Magnetization steps of spins 1/2 on a polyhedron of 24 triangles and 6 quadrilaterals

All 20 sites have spin s = 1/2. H = Σ J Sᵢ·Sⱼ over 48 bonds:
J = 1 on the path 1–2–…–20, 1–3, 1–5, 1–14, 2–10, 2–12, 2–13, 3–8, 3–10, 4–6, 4–8, 5–14, 5–15, 6–15, 6–20, 7–9, 7–20, 8–10, 9–11, 9–19, 10–12, 11–17, 11–19, 12–17, 13–16, 14–16, 15–18, 15–20, 16–18, 18–20
Bound the lowest energy E(S) of each total spin. With M the total Sᶻ, which M are provably the ground state's in H − hM?

Bounds on E(S) are rounded outwards (lower ones down, upper ones up). Gaps, steps and percentages come from the printed numbers.

The polarized state has E(10) = 48×0.25 = 12. A magnon Σ uᵢS⁻ᵢ lowers this by ε if εuᵢ = Σⱼ J sⱼ(uᵢ − uⱼ). Here Σⱼ J sⱼ is 2 on {1,4,7,13,17,19}, 2.5 on {2,3,5,6,8,9,11,12,14,16,18,20} and 3 on {10,15}, which leads to ε(ε − 2)³(ε − 5/2)(ε − 3)²(ε − 7/2)²(ε − 4)(ε² − 4ε + 5/2)²(ε² − (9/2)ε + 3)(ε² − 5ε + 11/2)² = 0. The largest ε is 4. Magnons are bosons whose hard cores and SᶻSᶻ repulsion (J > 0) only raise the energy, so E(10 − k) ≥ 12 − 4k, and ε is the saturation field. A mode with this ε has u = 3 on {10,15}, 1 on {1,4,7,13,17,19} and −1 on {2,3,5,6,8,9,11,12,14,16,18,20}.

For S = 4, split H − (27/8)M into solvable pieces and their symmetry images, whose minima add up to a lower bound. S(A) sums the spins on the sites A, and a ⊗ b → c gives the sizes of two spins and of their sum. M′ is a piece's own M:
  (5/28) S₂·S(1,13) − (15/56)M′ is least at 1/2 ⊗ 1 → 1/2: (5/28)×(−1) − (15/56)×(1/2) = −5/16 [12 images]
  (37/112) S(1,2,3)² − (111/112)M′ is least at spin 1/2: (37/112)×(3/4) − (111/112)×(1/2) = −111/448 [12 images]
  (19/112) S(2,3,10)² − (45/112)M′ is least at spin 1/2: (19/112)×(3/4) − (45/112)×(1/2) = −33/448 [12 images]
  (9/56) S(1,10)·S(2,3) − (9/56)M′ is least at 1 ⊗ 1 → 0: (9/56)×(−2) − (9/56)×0 = −9/28 [12 images]
Bonds in several pieces get their full J: 37/56 + 5/28 + 9/56 = 1 on 1–2; 37/56 + 19/56 = 1 on 2–3; 2×19/56 + 2×9/56 = 1 on 2–10 (and bonds equivalent by symmetry). The pieces' fields total 2×111/112 + 4×15/56 + 2×9/56 = 27/8 on 1, 4, 7, 13, 17, 19; 2×111/112 + 2×45/112 + 15/56 + 2×9/56 = 27/8 on 2, 3, 5, 6, 8, 9, 11, 12, 14, 16, 18, 20; 6×45/112 + 6×9/56 = 27/8 on 10, 15. Subtract the squares' s(s+1) terms, 27/2. The sum is −12×5/16 − 12×111/448 − 12×33/448 − 12×9/28 − 27/2 = −699/28, so at M = S, E(S) ≥ −699/28 + (27/8)S.

A moment bound minimizes ⟨H⟩ requiring only ⟨O†O⟩ ≥ 0 for spin polynomials O of a given degree, and that S² acts as S(S+1) in the moments used. From degree 2 it also uses two facts about a sector's lowest state: ⟨[H, Sᵢ·Sⱼ×Sₖ]⟩ = 0, and ⟨[O, [H, O]]⟩ ≥ 0 for O = Σ c Sᵢ·Sⱼ. At S = 4 the sizes are 17 (<0.1 s) and 717 (3 s) moments. Certified bounds on E(S), with the pieces retuned for each S:
S | multiplets | magnons ≥ | pieces ≥ | degree 1 ≥ | degree 2 ≥ | trial ≤
9 | 19 | 8.000 | 7.725 | −3.883 | 7.923 | 8.000
8 | 170 | 4.000 | 3.450 | −7.159 | 4.059 | 4.225
7 | 950 | 0.000 | −0.417 | −10.062 | 0.666 | 1.065
6 | 3705 | −4.000 | −4.167 | −12.594 | −2.351 | −1.852
5 | 10,659 | −8.000 | −7.917 | −14.760 | −4.940 | −4.437
4 | 23,256 | −12.000 | −11.465 | −16.561 | −7.101 | −6.591
3 | 38,760 | −16.000 | −13.000 | −18.001 | −8.825 | −8.343
2 | 48,450 | −20.000 | −13.000 | −18.708 | −10.073 | −9.751
1 | 41,990 | −24.000 | −13.000 | −19.075 | −10.693 | −10.097
0 | 16,796 | −28.000 | −13.000 | −19.001 | −10.886 | −10.192

Relative to the spectrum's width, about 12 + 10.192 = 22.192, the worst gaps to the trial energies are 80% for magnons (at S = 0), 22% for pieces (at S = 4), 54% for degree 1 (at S = 9) and 3.1% for degree 2 (at S = 0).

M = S is lowest wherever its trial energy − hS is below the lower bound − hS′ of every other spin S′. That proves these steps below saturation:
  M = 8 between h = 4.225 − 0.666 = 3.559 and 8 − 4.225 = 3.775
  M = 9 between h = 8 − 4.059 = 3.941 and 12 − 8 = 4
The widest of these, at 4/5 of the full M, spans 5.4% of the saturation field. The table leaves M = 0, 1, 2, 3, 4, 5, 6 and 7 undecided.